Frustrating spins 1 on a polyhedron of 12 triangles and 1 quadrilateral

All 9 sites have spin s = 1. H = Σ J Sᵢ·Sⱼ over 20 bonds:
J = 1 on 1–2, 2–3, 2–4, 2–5, 5–6, 6–7, 6–8, 6–9
J = x on 1–3, 1–4, 3–4, 3–5, 3–7, 4–5, 4–9, 5–7, 5–9, 7–8, 7–9, 8–9
As x rises from 0, bound the first point x* at which the ground state's total spin changes.

Bounds are rounded outwards (lower ones down, upper ones up), and the intercepts and slopes of the states' lines are rounded up. Percentages come from the printed bounds.

Write H = A + xB. For x ≤ 0, Lieb–Mattis applies to the sublattices {1,3,4,5,7,8,9} and {2,6}, of spins 7×1 = 7 and 2×1 = 2, so S = 5. Let E be the lowest energy with S = 5, and F that of the other 9 sectors. Certified diagonalization (0.5 s) gives, at x = 0:
S | multiplets | energy ≥ | slope ⟨B⟩ ≤
1 | 603 | −8.698 | 4.450
2 | 750 | −9.032 | 5.812
3 | 672 | −9.345 | 7.463
4 | 468 | −9.642 | 9.404
5 | 258 | −9.926 | 11.632
6 | 111 | −6.216 | 11.731
7 | 36 | −2.114 | 11.703
8 | 8 | 2.697 | 11.794
The 2 sectors left out have energy ≥ −8.289.

Split B into solvable pieces, with S(…) summing spins:
  0.5 S(1,3,4)² ≥ 0; likewise S(7,8,9)²
  0.5 S(3,5,7)² ≥ 0; likewise S(4,5,9)²
Subtract the squares' s(s+1) terms, 6×2 = 12. So B ≥ −12. By Weyl, F ≥ −9.642 − 12x while E's state at x = 0 gives E ≤ −9.925 + 11.632x, so x* ≥ 0.283/23.632 ≥ 0.0119.

E and F are concave, so they lie above their chords and below their states' lines ⟨A⟩ + x⟨B⟩. The spin holds while one of E's lines is under F's chords, and has changed once one of F's lines is under E's chords. A coarse scan first finds the spin changed at x = 0.5, so start there.
x = 0.5: E ≥ −4.226 with line −9.701 + 10.954x, and F ≥ −9.1 (S = 1) with line −6.265 − 5.667x.
  −9.925 + 11.632x minus F's chord is −0.283 at 0 and 4.991 at 0.5, so x* ≥ 0.5×0.283/5.274 ≥ 0.026.
  S = 4's line from x = 0, −9.641 + 9.404x, minus E's chord is 0.285 at 0 and −0.713 at 0.5, so x* ≤ 0.5×0.285/0.998 ≤ 0.15.
x = 0.1: E ≥ −8.766 with line −9.922 + 11.575x, and F ≥ −8.739 (S = 4) with line −9.596 + 8.577x.
  [0, 0.1] is safe: at worst, at 0.1, −8.764 < −8.739.
  −9.922 + 11.575x minus F's chord is −0.0255 at 0.1 and 4.9655 at 0.5, so x* ≥ 0.1 + 0.4×0.0255/4.991 ≥ 0.1020.
  −9.596 + 8.577x minus E's chord is 0.0277 at 0.1 and −1.0815 at 0.5, so x* ≤ 0.1 + 0.4×0.0277/1.1092 ≤ 0.1100.
x = 0.115: E ≥ −8.5916 with line −9.9213 + 11.5641x, and F ≥ −8.6115 (S = 4) with line −9.5803 + 8.4252x.
  −9.9213 + 11.5641x minus F's chord is −0.02589 at 0.1 and 0.0200715 at 0.115, so x* ≥ 0.1 + 0.015×0.02589/0.0459615 ≥ 0.1084.
  −9.5803 + 8.4252x minus E's chord is 0.02822 at 0.1 and −0.019802 at 0.115, so x* ≤ 0.1 + 0.015×0.02822/0.048022 ≤ 0.1089.
x = 0.1086: E ≥ −8.6656 with line −9.9218 + 11.5685x, and F ≥ −8.6656 (S = 4) with line −9.5875 + 8.4898x.
  −9.9218 + 11.5685x minus F's chord is −0.02595 at 0.1 and 0.0001391 at 0.1086, so x* ≥ 0.1 + 0.0086×0.02595/0.0260891 ≥ 0.1085.
  −9.5875 + 8.4898x minus E's chord is 0.00009228 at 0.1086 and −0.019573 at 0.115, so x* ≤ 0.1086 + 0.0064×0.00009228/0.01966528 ≤ 0.1087.

So 0.1085 ≤ x* ≤ 0.1087. The width is 0.18% of the lower end, and Weyl's bound reached 11% of that end. To first order in x, S = 4 would cross at (−9.642 + 9.926)/(11.632 − 9.404) ≈ 0.127. Classical spins start to cant near 0.106. Further diagonalization finds a ground state with S = 4 at x = 0.109; S = 1 at x = 0.5; S = 0 at x = 1, 1.5 and 2; S = 1 at x = 3, 5 and 10.